Ground-state positivity for an Ising model with transverse fields on some sites on the complete graph of five sites

Each site has a spin ½ with Pauli matrices X, Y, Z, and a string is a product of these. Without a trial state, bound ⟨O⟩ from below in every ground state, for
  H = −2Z₁Z₂ − 2Z₁Z₃ − 2Z₁Z₄ − 2Z₁Z₅ − 2Z₂Z₃ − 2Z₂Z₄ − 2Z₂Z₅ − 2Z₃Z₄ − 2Z₃Z₅ − 2Z₄Z₅ − X₂ − 3X₅
    O = X₅

Lower bounds are rounded down. Percentages come from the rounded numbers as printed.

No operator A can lower a ground state's energy E₀, so ⟨A†[H, A]⟩ = ⟨A†(H − E₀)A⟩ ≥ 0. Write Re for the Hermitian part. Take
  A₁ = Y₅ + 3iZ₅
    [H, A₁] = 4iZ₁X₅ + 4iZ₂X₅ + 4iZ₃X₅ + 4iZ₄X₅ − 6iZ₅ − 18Y₅
    Re(A₁†[H, A₁]) = −36 + 4Z₁Z₅ + 4Z₂Z₅ + 4Z₃Z₅ + 4Z₄Z₅ + 60X₅
Let W = Re(A₁†[H, A₁]), and compare it with O term by term:
operator | coefficient in W | in 60·O
X₅ | 60 | 60
Z₁Z₅ | 4 | 0
Z₂Z₅ | 4 | 0
Z₃Z₅ | 4 | 0
Z₄Z₅ | 4 | 0
1 | −36 | 0
So 60·O = W + 36 − 4Z₁Z₅ − 4Z₂Z₅ − 4Z₃Z₅ − 4Z₄Z₅. As ⟨W⟩ ≥ 0 and no string's mean exceeds 1 in size, ⟨O⟩ ≥ (36 − 4 − 4 − 4 − 4)/60 = 1/3 ≥ 0.3333.

Numerically (uncertified) the least mean is 0.352, of which the bound proves 95%.